Boundary terms in a cluster bound for the t–J–V model on the chain of linked squares at n = 7/8

Spin-½ electrons move on an infinite one-dimensional lattice with sites A, B, C and D in each cell, and the operators c are projected so that no site is doubly occupied. Each cell's bonds, with the far end's cell offset in brackets, are of two types:
  α (in squares): A–B, A–C, B–D, C–D
  β (links): D–A(1)
Coordination numbers are 3 for A and D, and 2 for B and C.

  H = Σ_bonds [−t T_ij + V n_i n_j + J(S_i·S_j − (1/4) n_i n_j)],

with T_ij = Σ_σ (c†_iσ c_jσ + h.c.), n_i = n_i↑ + n_i↓ and S_i the spin at i. Here t = 1, V = 2 and J = 2. There are n = 7/8 electrons per site, or 7/2 per cell, and e is the ground-state energy per site.

Take the cluster A0 B0 C0 D0 A1 B1, with sites numbered 1 to 6 in that order. Sites are named by position, so B1 is site B of cell 1. Which equalities between the means of equivalent operators raise its lower bound on e most, starting from equal weights?

Bounds are rounded outwards (lower ones down, upper ones up), and a tiny safety margin can shift even round values. Gaps and percentages come from the printed numbers.

Averaging a ground state over the lattice's symmetries keeps its energy and gives equivalent terms equal means. The equivalent sites are A ~ D and B ~ C. So if a cluster operator h has the same total coefficient, for each type of term, as one cell of H − μ Σ n_i, then 4e − 3.5μ = ⟨h⟩, which is at least the lowest level λ of h over all sectors of particle number and Sᶻ. Each bound has its own best μ, and a cluster's means refer to a mixture of the lowest states of h with the right density. The cluster has the bonds α 12 13 24 34 56, β 45. Equal weights give
  h = −0.8(T_12 + T_13 + T_24 + T_34 + T_56) − T_45 + 1.6(S_1·S_2 + S_1·S_3 + S_2·S_4 + S_3·S_4 + S_5·S_6) + 1.2(n_1 n_2 + n_1 n_3 + n_2 n_4 + n_3 n_4 + n_5 n_6) + 2 S_4·S_5 + 1.5 n_4 n_5 − μ[(2/3)(n_1 + n_2 + n_3 + n_4 + n_5 + n_6)],
and e ≥ 0.1667 at μ ≈ 4.35. The largest sector has 90 states. Some of the means that should agree are (uncertified)
  T_12 0.005, T_13 0.005, T_24 0.284, T_34 0.284, T_56 0.080;
  S_1·S_2 −0.483, S_1·S_3 −0.483, S_2·S_4 −0.162, S_3·S_4 −0.162, S_5·S_6 −0.594;
  n_1 n_2 0.954, n_1 n_3 0.954, n_2 n_4 0.440, n_3 n_4 0.440, n_5 n_6 0.856;
  n_1 0.998, n_4 0.484, n_5 0.868;
  n_2 0.956, n_3 0.956, n_6 0.988.

Upper bounds come from trial states. Uncorrelated sites, filled at random, have energy 735/512. A Fermi sea with one fixed spin direction on each site in a quadrupled cell (a net spin of 0.06 per site, densities that differ by up to 0.50 on equivalent sites) gives e ≤ 0.7501. Matrix-product states of bond dimension 16, 40 and 100 give e ≤ 0.3736, 0.3729 and 0.3727. A gap is the distance from a lower bound to 0.3727, relative to the energy 735/512 − 0.3727 ≈ 1.0628 gained over the uncorrelated sites.

If operators F and G are equivalent in the lattice, a multiple of F − G may be added to h, and the best one forces ⟨F⟩ = ⟨G⟩. We write S_ij = ½ c†_i σ c_j + h.c. (σ being the Pauli matrices). For the five types of operator whose means disagree most, among simple ones on up to three orbitals, imposing just the most violated relation gives
  n_1 − n_4, with mean 0.514: e ≥ 0.2510;
  n_1 n_3 − n_2 n_4, with mean 0.514: e ≥ 0.2283;
  n_1 n_2 n_3 − n_2 n_3 n_4, with mean 0.514: e ≥ 0.2404;
  S_3·S_4 − S_5·S_6, with mean 0.432: e ≥ 0.2083;
  n_6 S_3·S_4 − n_3 S_5·S_6, with mean 0.410: e ≥ 0.2092.
Each step below makes such trials and keeps the best, reoptimizing all coefficients. An arrow is a translation, and ~ another symmetry.
step | F | G | their sites | ⟨F⟩, ⟨G⟩ before | both after | lower bound | its rise as a share of the starting gap
1 | n_1 | n_4 | A0 ~ D0 | 0.998, 0.484 | 0.783 | 0.2510 | 41%
2 | S_3·S_4 | S_5·S_6 | C0 D0 ~ A1 B1 | −0.305, −0.634 | −0.393 | 0.2738 | 11%
3 | n_3 n_4 n_6 | n_3 n_5 n_6 | C0 D0 B1 ~ C0 A1 B1 | 0.749, 0.608 | 0.696 | 0.2877 | 6.7%
4 | n_5 S_2·S_4 | n_4 S_5·S_6 | A1 B0 D0 ~ D0 A1 B1 | −0.155, −0.319 | −0.235 | 0.3056 | 8.7%
5 | T_56 | T_12 | A1 B1 → A0 B0 | 0.225, 0.126 | 0.171 | 0.3083 | 1.3%
6 | S_4·S_56 | S_5·S_24 | D0 A1 B1 ~ A1 B0 D0 | −0.039, −0.098 | −0.048 | 0.3100 | 0.8%
7 | S_2·S_4 | S_1·S_2 | B0 D0 ~ A0 B0 | −0.305, −0.386 | −0.332 | 0.3148 | 2.3%
8 | n_4 T_56 | n_5 T_24 | D0 A1 B1 ~ A1 B0 D0 | 0.181, 0.097 | 0.153 | 0.3201 | 2.6%
9 | n_3 S_2·S_4 | n_2 S_1·S_3 | C0 B0 D0 ~ B0 A0 C0 | −0.315, −0.378 | −0.341 | 0.3256 | 2.7%
10 | S_6·S_45 | S_3·S_45 | B1 D0 A1 ~ C0 D0 A1 | −0.095, −0.208 | −0.133 | 0.3308 | 2.5%
11 | n_3 T_12 | n_2 T_34 | C0 A0 B0 ~ B0 C0 D0 | 0.161, 0.098 | 0.140 | 0.3325 | 0.8%
12 | n_6 | n_2 | B1 → B0 | 0.971, 0.941 | 0.968 | 0.3366 | 2.0%

Steps 3, 4, 6, 8, 9, 10 and 11 bring in operators that h did not contain. Rounded to three decimals, the final certificate, at μ = 3.737, adds to h
  −0.001(n_1 − n_4) + 1.987(S_3·S_4 − S_5·S_6) + 0.935(n_3 n_4 n_6 − n_3 n_5 n_6) − 0.387(n_5 S_2·S_4 − n_4 S_5·S_6) + 0.193(T_56 − T_12) + 0.818(S_4·S_56 − S_5·S_24) + 1.043(S_2·S_4 − S_1·S_2) + 0.782(n_4 T_56 − n_5 T_24) + 1.153(n_3 S_2·S_4 − n_2 S_1·S_3) + 0.493(S_6·S_45 − S_3·S_45) + 0.207(n_3 T_12 − n_2 T_34) + 1.224(n_6 − n_2).
With 0, 1, 2, … electrons the lowest levels are about 0.00, −4.78, −8.85, −11.14, −11.733, −11.733, −11.733. The proved minimum gives e ≥ [−11.7330 + 3.737 × 3.5]/4 ≥ 0.3366.

Optimizing the weights of H's terms imposes 16 relations and gives 0.3216. Whole families add to that:
family | more relations | lower bound | share of that gap closed
+ n_k S_i·S_j | 24 | 0.3444 | 45%
+ S_k·S_ij | 24 | 0.3433 | 42%
+ S_i·S_j | 2 | 0.3305 | 17%
+ T_ij | 2 | 0.3278 | 12%
+ n_k T_ij | 24 | 0.3278 | 12%
+ the families on up to two orbitals together | 6 | 0.3327 | 22%
+ the families on up to three orbitals together | 85 | 0.3477 | 51%
The single families' largest mismatches at the optimized weights are n_3 S_4·S_6 0.086 against n_6 S_3·S_5 0.002; S_6·S_45 −0.065 against S_3·S_45 −0.203; S_4·S_6 0.091 against S_3·S_5 0.011; T_25 0.110 against T_46 0.004; n_6 T_25 0.110 against n_2 T_46 0.004.
The families n_i n_j and n_k n_i n_j, with nine relations in all, gain next to nothing alone and have no row. The last row took 1 s from a warm start, and the twelve chosen relations reach 94% of its gain over their starting point.

The gap 0.0250 of the best bound splits among the terms of H by the difference of their uncertified means:
term | coefficient per site | mean in the bound | in the best trial state | part of the gap
T_ij on α bonds | −1 | 0.1402 | 0.1314 | 0.009
S_i·S_j on α bonds | 2 | −0.3354 | −0.3403 | −0.010
n_i n_j on α bonds | 1.5 | 0.7500 | 0.7502 | 0.0003
T_ij on β bonds | −0.25 | 0.3874 | 0.3587 | 0.007
S_i·S_j on β bonds | 0.5 | −0.1684 | −0.1291 | 0.020
n_i n_j on β bonds | 0.375 | 0.5730 | 0.5693 | −0.001

Result: 0.3477 ≤ e ≤ 0.3727, a gap of 2.4%. The lower bound comes from adding the families on up to three orbitals together, by a separate certificate that is not shown. The best mean-field energy found, 0.7501, is too high by 0.3774 to 0.4024.